Eleven impenetrable particles of unequal masses

Point particles of masses 3, 3, 6, 6, 1, 6, 6, 3, 6, 1 and 6 keep that order in a hard box of length 1. H = −Σ(1/mᵢ)∂ᵢ², and ψ vanishes at every contact, so this is a billiard in an 11-simplex. Bound its ground energy E, in units of π².

Bounds are rounded outwards (lower ones down, upper ones up). Percentages come from the printed bounds.

Equal masses m are free fermions with E = 506/m, and adding mass lowers E, so 253/3 ≤ E ≤ 506.

Let s₀, …, s₁₁ be the gaps. Their product φ is positive, and its local energy Hφ/φ, whose minimum is a lower bound (Barta), is 2/(3s₀s₁) + 2/(3s₁s₂) + 1/(3s₂s₃) + 1/(3s₃s₄) + 2/(s₄s₅) + 1/(3s₅s₆) + 1/(3s₆s₇) + 2/(3s₇s₈) + 1/(3s₈s₉) + 2/(s₉s₁₀) + 1/(3s₁₀s₁₁). Apply AM–GM with the weights (6, 4, 3, 2, 8, 2, 3, 5, 2, 8, 4)/47. The resulting monomial is least at s = (6, 10, 7, 5, 10, 10, 5, 8, 7, 10, 12, 4)/94, so π²E ≥ 8×47³/(4⁴·5¹⁰·6⁶·7¹⁴·8²⁴·10⁴⁰·12²²·15⁵·18¹²·24⁴)^(1/47), or E ≥ 98.54.

Dropping the kinetic energy of every (k + 1)-th particle turns it into a wall that may stand anywhere. A block between walls costs e/length², and by Hölder the blocks together cost at least (Σ∛e)³. Unequal blocks are triangles and tetrahedra, certified by finite elements. Their e and all cube roots are rounded down.

k | frozen particles | blocks' masses and e | cost
1 | 1, 3, 5, 7, 9, 11 | (3) 1/3; (6) 1/6; (6) 1/6; (3) 1/3; (1) 1 | (0.693 + 0.550 + 0.550 + 0.693 + 1)³ ≥ 42.36
1 | 2, 4, 6, 8, 10 | (3) 1/3; (6) 1/6; (1) 1; (6) 1/6; (6) 1/6; (6) 1/6 | (0.693 + 0.550 + 1 + 0.550 + 0.550 + 0.550)³ ≥ 59.00
2 | 1, 4, 7, 10 | (3, 6) 1.214; (1, 6) 2.475; (3, 6) 1.214; (6) 1/6 | (1.066 + 1.352 + 1.066 + 0.550)³ ≥ 65.64
2 | 2, 5, 8, 11 | (3) 1/3; (6, 6) 5/6; (6, 6) 5/6; (6, 1) 2.475 | (0.693 + 0.941 + 0.941 + 1.352)³ ≥ 60.55
2 | 3, 6, 9 | (3, 3) 5/3; (6, 1) 2.475; (6, 3) 1.214; (1, 6) 2.475 | (1.185 + 1.352 + 1.066 + 1.352)³ ≥ 121.6
3 | 1, 5, 9 | (3, 6, 6) 3.054; (6, 6, 3) 3.054; (1, 6) 2.475 | (1.450 + 1.450 + 1.352)³ ≥ 76.87
3 | 2, 6, 10 | (3) 1/3; (6, 6, 1) 5.220; (6, 3, 6) 2.964; (6) 1/6 | (0.693 + 1.734 + 1.436 + 0.550)³ ≥ 85.94
3 | 3, 7, 11 | (3, 3) 5/3; (6, 1, 6) 4.941; (3, 6, 1) 6.416 | (1.185 + 1.703 + 1.858)³ ≥ 106.9
3 | 4, 8 | (3, 3, 6) 3.752; (1, 6, 6) 5.220; (6, 1, 6) 4.941 | (1.553 + 1.734 + 1.703)³ ≥ 124.2

Each particle moves in k of its k + 1 rows, so E ≥ 42.36 + 59.00 ≥ 101.3, E ≥ (65.64 + 60.55 + 121.6)/2 ≥ 123.8 and E ≥ (76.87 + 85.94 + 106.9 + 124.2)/3 ≥ 131.3. From above, try Πsᵃ, with a power a for each gap.

gap | adjacent Σ1/m | a | Σ(1/m)/(2a − 1) | mean s
s₀ | 1/3 | 5/4 | 2/9 | 3.5/46 = 0.076
s₁ | 1/3 + 1/3 = 2/3 | 3/2 | 1/3 | 4/46 = 0.087
s₂ | 1/3 + 1/6 = 1/2 | 5/4 | 1/3 | 3.5/46 = 0.076
s₃ | 1/6 + 1/6 = 1/3 | 5/4 | 2/9 | 3.5/46 = 0.076
s₄ | 1/6 + 1 = 7/6 | 7/4 | 7/15 | 4.5/46 = 0.098
s₅ | 1 + 1/6 = 7/6 | 7/4 | 7/15 | 4.5/46 = 0.098
s₆ | 1/6 + 1/6 = 1/3 | 5/4 | 2/9 | 3.5/46 = 0.076
s₇ | 1/6 + 1/3 = 1/2 | 5/4 | 1/3 | 3.5/46 = 0.076
s₈ | 1/3 + 1/6 = 1/2 | 5/4 | 1/3 | 3.5/46 = 0.076
s₉ | 1/6 + 1 = 7/6 | 7/4 | 7/15 | 4.5/46 = 0.098
s₁₀ | 1 + 1/6 = 7/6 | 7/4 | 7/15 | 4.5/46 = 0.098
s₁₁ | 1/6 | 1 | 1/6 | 3/46 = 0.065

With Σ(2a + 1) = 46 and the fourth column's sum, Dirichlet's integral gives π²E ≤ 45×44×(121/30)/4. A polynomial factor improves on it:

degree | terms | E ≤ | excess over 131.3 | time
0 | 1 | 202.3 | 54% | 8 ms
1 | 12 | 198.4 | 51% | 9 ms
2 | 78 | 181.7 | 38% | 20 ms
3 | 364 | 177.2 | 35% | 0.3 s

So 131.3 ≤ E ≤ 177.2, where the lower bound is that of k = 3. The last trial state has the mean gaps (0.069, 0.086, 0.078, 0.070, 0.103, 0.103, 0.070, 0.079, 0.079, 0.103, 0.103, 0.057).